Rydberg blockade on an 18-site patch of the maple-leaf lattice, at detuning Δ = 2

18 atoms sit on a triangular grid of spacing 1 (dots are empty):
 .   1   2   3   .
   4   5   6   7
 8   9   .  10  11
  12  13  14  15
 .  16  17  18   .
A radius of 1.9 blockades 60 pairs. No such pair may be doubly excited. In units of half the Rabi frequency, H = −Σ σˣᵢ − Δk on the allowed configurations, where k counts excited atoms and Δ = 2. Bound the lowest energy E₀.

Bounds, including those on Hψ/ψ, ⟨k⟩ and the cliques' levels, are rounded outwards (lower ones down, upper ones up). Widths come from the printed bounds.

Keeping the blockade only inside the cliques {1,2,5,6}, {3}, {4,8,9,12}, {7,10,11,15}, {13,14,16,17}, {18} enlarges the space, which can only lower the energy. Each clique is then a superatom whose drive grows as √size, with lowest level −(2 + √(4 + 4×4))/2 > −3.237 and −(2 + √(4 + 4×1))/2 > −2.415, so E₀ ≥ −4×3.237 − 2×2.415 = −17.778.

Off-diagonal elements are ≤ 0, so E₀ ≥ min Hψ/ψ for any ψ > 0 (Barta). The N(k) configurations with k excitations leave at most F(k) atoms free to be excited. Take ψ = 1ᵏ. Then Hψ/ψ (last column) is lowest for an excited set that leaves the most free:
k | N | such a set | its free atoms | F | −k − 2k − F ≥
0 | 1 | {} | {1…18} | 18 | −18
1 | 18 | {1} | {3,7,8,10…18} | 12 | −15
2 | 93 | {1,3} | {8,11…18} | 9 | −15
3 | 154 | {1,3,8} | {11,14…18} | 6 | −15
4 | 75 | {1,3,8,11} | {16,17,18} | 3 | −15
5 | 12 | {1,3,8,11,16} | {18} | 1 | −16
6 | 1 | {1,3,8,11,16,18} | {} | 0 | −18
So this ψ gives E₀ ≥ −18.00. From above, ψ = 4.7ᵏ weights the rows by N×22.09ᵏ, mostly k = 4 (9.0%), k = 5 (31.7%) and k = 6 (58.4%). The unrounded weights give ⟨k⟩ ≥ 5.477, so E₀ ≤ −(2 + 2/4.7)⟨k⟩ ≤ −13.28.

Now let ψ be any function of k. Barta gives E₀ ≥ −15.52 if every ratio r(k) = ψ(k+1)/ψ(k) has F(k)r(k) ≤ 15.52 − 2k − k/r(k−1). Rounding each down:
  r(0) = 15.52/18 → 0.862
  r(1) = (15.52 − 2 − 1/0.862)/12 → 1.029
  r(2) = (15.52 − 4 − 2/1.029)/9 → 1.064
  r(3) = (15.52 − 6 − 3/1.064)/6 → 1.116
  r(4) = (15.52 − 8 − 4/1.116)/3 → 1.311
  r(5) = (15.52 − 10 − 5/1.311)/1 → 1.706
and finally 15.52 − 12 − 6/1.706 ≈ 0.0030 ≥ 0. This is a tridiagonal eigenproblem with squared off-diagonals (k+1)F(k) = 18, 24, 27, 24, 15, 6. Rayleigh's upper bound replaces F(k) by its mean (k+1)N(k+1)/N(k), giving 18, 2²×93/18 ≈ 20.7, 3²×154/93 ≈ 14.9, 4²×75/154 ≈ 7.79, 5²×12/75 ≈ 4.00, 6²×1/12 ≈ 3.00.

Or each excited atom brings its own factor:
atoms | neighbours | factor | true occupation ≈
1, 3, 8, 11, 16, 18 | 1: {2,4,5,6,9} | 1.6 | 0.83
2, 4, 7, 12, 15, 17 | 2: {1,3…7} | 0.52 | 0.004
5, 6, 9, 10, 13, 14 | 5: {1,2,3,4,6,8,9,10,13} | 0.52 | 0.0002
Of the 354 configurations, none is worse than the first of these three:
  none excited, all free: −6×1.6 − 12×0.52 ≥ −15.840
  {1,3,8,11,16,18} excited, none free: −12 − 6/1.6 ≥ −15.750
  {5,7,12,14} excited, none free: −8 − 4/0.52 ≥ −15.693
So E₀ ≥ −15.840, against −18.00 with one factor.

Barta's and Rayleigh's bounds, each optimized separately, with parameters counted after symmetry and widths relative to the 2.5418 that driving provably gains below −12:
  ψ(k), from the two tridiagonal eigenvalues (6 parameters): [−15.5179, −13.3182], 87%
  a factor per excited atom (3 parameters): [−15.7601, −14.5381], 48%
  × a function of k (8 parameters): [−14.7480, −14.5397], 8.2%
  × a factor per free atom (11 parameters): [−14.5660, −14.5417], 0.96%
  × pair factors at distance 2 in the blockade graph (18 parameters): [−14.5437, −14.5418], 0.075%
  eigenvector (all 354 configurations): [−14.5419, −14.5418]

Elsewhere ψ(k) gives [−3.56, −3.35] at Δ = −4, [−8.74, −7.08] at Δ = 0 and [−120.31, −120.14] at Δ = 20. For large Δ the ends approach −6Δ − 6/Δ and −6Δ − 3.00/Δ.